Ground-state bootstrap of a Kerr oscillator with two-photon driving

A bosonic mode a has, with no cut-off on the number of quanta,
  H = 0.25a†³a³ − 0.5a†²a² + a†a − 2(a†² + a²) − 0.1(a†³a + a†a³).
Bound its lowest eigenvalue E₀ on both sides.

Bounds, including derived ones, are rounded outwards (lower ones down, upper ones up). Widths and growth factors come from the printed numbers, and keep two significant digits.

Means are taken in a ground state, averaged over a → −a and complex conjugation, so they are real. The equation of motion is
  [a, H] = 0.75a†²a³ − 0.3a†²a − a†a² − 0.1a³ − 4a† + a
For y(m, n) = ⟨a†ᵐaⁿ⟩, stationarity is the recursion
  0.75(m − n) y(m + 2, n + 2) − 0.1(m − 3n) y(m + 2, n) + 0.25(m − n)(3m + 3n − 7) y(m + 1, n + 1) − 0.1(3m − n) y(m, n + 2) + 0.1n(3n + 37) y(m + 1, n − 1) + 0.25(m − n)(m² + mn + n² − 5m − 5n + 8) y(m, n) − 0.1m(3m + 37) y(m − 1, n + 1) + 0.1n(n − 1)(n + 18) y(m, n − 2) − 0.1m(m − 1)(m + 18) y(m − 2, n) = 0
Some of its first cases, as ⟨[O, H]⟩ = 0, are
  O = a²: 1.5⟨a†²a⁴⟩ − 0.2⟨a⁴⟩ − 0.5⟨a†a³⟩ − 0.6⟨a†²a²⟩ + ⟨a²⟩ − 8.6⟨a†a⟩ − 4 = 0
  O = a†a³: 1.5⟨a†³a⁵⟩ + 2.5⟨a†²a⁴⟩ − 0.8⟨a†³a³⟩ + 4⟨a⁴⟩ + 0.5⟨a†a³⟩ − 13.8⟨a†²a²⟩ − 12.6⟨a†a⟩ = 0
  O = a⁴: 3⟨a†²a⁶⟩ − 0.4⟨a⁶⟩ + 5⟨a†a⁵⟩ − 1.2⟨a†²a⁴⟩ + 4⟨a⁴⟩ − 19.6⟨a†a³⟩ − 26.4⟨a²⟩ = 0
  O = a†a⁵: 3⟨a†³a⁷⟩ − 0.2⟨a†a⁷⟩ + 11⟨a†²a⁶⟩ − 1.4⟨a†³a⁵⟩ + 4⟨a⁶⟩ + 9⟨a†a⁵⟩ − 26⟨a†²a⁴⟩ − 46⟨a†a³⟩ = 0
No operator lowers the ground energy, so ⟨O†[H, O]⟩ ≥ 0:
  O = a: −0.75⟨a†³a³⟩ + 0.4⟨a†a³⟩ + ⟨a†²a²⟩ + 4⟨a²⟩ − ⟨a†a⟩ ≥ 0
  O = a†: 0.75⟨a†³a³⟩ − 0.4⟨a†a³⟩ + 1.25⟨a†²a²⟩ − 4.6⟨a²⟩ − ⟨a†a⟩ + 1 ≥ 0
  O = a†a: 0.4⟨a†a³⟩ + 8⟨a²⟩ ≥ 0
  O = a²: −1.5⟨a†⁴a⁴⟩ + 0.8⟨a†²a⁴⟩ + 0.5⟨a†³a³⟩ + 8.6⟨a†a³⟩ − ⟨a†²a²⟩ + 4⟨a²⟩ ≥ 0
  O = a†²: 1.5⟨a†⁴a⁴⟩ − 0.8⟨a†²a⁴⟩ + 11.5⟨a†³a³⟩ − 12.6⟨a†a³⟩ + 16⟨a†²a²⟩ − 24.8⟨a²⟩ + ⟨a†a⟩ + 2 ≥ 0

For a short certificate, H equals −9.57 + Σ v†Gv, where the positive pivots of G's Gaussian elimination show that it is a sum of squares:
  v = (a², a†a, 1), G = [0.24692, 0.1344, −1.2954; 0.1344, 0.07412, −0.70853; −1.2954, −0.70853, 6.842], pivots ≈ 0.25, 9.7×10⁻⁴, 0.034
    v†Gv = 0.1344(a†³a + a†a³) + 0.32104a†²a² − 1.2954(a†² + a²) − 1.34294a†a + 6.842
  v = (a†a², a†²a, a, a†), G = [0.19588, 0, −0.2886, −0.3801; 0, 0.05412, 0.1457, −0.3281; −0.2886, 0.1457, 0.8191, −0.3245; −0.3801, −0.3281, −0.3245, 2.728], pivots ≈ 0.20, 0.054, 0.0016, 4.3×10⁻⁴
    v†Gv = 0.25a†³a³ − 0.2344(a†³a + a†a³) − 0.82104a†²a² − 0.7046(a†² + a²) + 2.34294a†a + 2.728
So E₀ ≥ −9.57.

By themselves, squares O†O with O above degree 3 add nothing, since their leading terms can't cancel. They count in the rows that impose both ⟨O†O⟩ ≥ 0 and ⟨O†[H, O]⟩ ≥ 0. The table has the least and greatest ⟨H⟩ that the constraints allow, for all O up to a degree, from exactly checked semidefinite duals. The width between them is relative to 0.632, the best upper bound's gain over the best coherent state, whose energy is about −8.582.

constraints | free moments | lower | upper | width | seconds
squares only | 9 | −9.306 | none | — | 0.01
both, degree 3 | 11 | −9.305 | −7.411 | 3.0 | 0.04
both, degree 4 | 14 | −9.229 | −9.082 | 0.23 | 0.05
both, degree 5 | 17 | −9.21391953 | −9.199 | 0.024 | 0.08
both, degree 6 | 20 | −9.213919174 | −9.2078 | 0.0097 | 0.1
both, degree 7 | 23 | −9.213919174 | −9.21391904 | 2.1×10⁻⁷ | 0.4

A trial state with 70 oscillator states gives E₀ ≤ −9.213919173. With constraints left out at degree 6, and a looser tolerance that alone can cost up to 7×10⁻⁹, each bound's distance from the opposite end of the best interval, [−9.213919174, −9.213919173], grows by the factor in brackets:

restriction | lower | upper
O above degree 3 only annihilates | −9.230 (×1.6×10⁷) | −8.890 (×53)
O above degree 3 has at most one creation operator | −9.213986 (×67000) | −9.174 (×6.5)
⟨O†[H, O]⟩ ≥ 0 only to degree 5, stationarity kept | −9.213919176 (×3.0) | −9.203 (×1.8)
⟨O†O⟩ only to degree 5 | −9.213919176 (×3.0) | −9.2064 (×1.2)

With ⟨H⟩ at most the trial state's energy, the constraints bound other means, beside uncertified values.

mean of | certified at degree 6 | an optimum with squares only
a†a | [3.54896, 3.54897] | 3.56
a†²a² | [11.39292, 11.39293] | 11.45
a†² + a² | [6.55794, 6.55795] | 6.56

The best coherent state, rounded to a = 1.8, gives E₀ ≤ −8.565. On the Fock states |0⟩, |2⟩, |4⟩, |6⟩, |8⟩,
  H = [0, −2√2, 0, 0, 0; −2√2, 1, −4.4√3, 0, 0; 0, −4.4√3, 4, −2.4√30, 0; 0, 0, −2.4√30, 21, −5.2√14; 0, 0, 0, −5.2√14, 64],
and the vector (0.25, 0.82, 1, 0.53, 0.14) gives E₀ ≤ −9.164. The ratio ⟨a†²a²⟩/⟨a†a⟩² is in [0.9045, 0.9046], so the number distribution is narrower than Poisson's.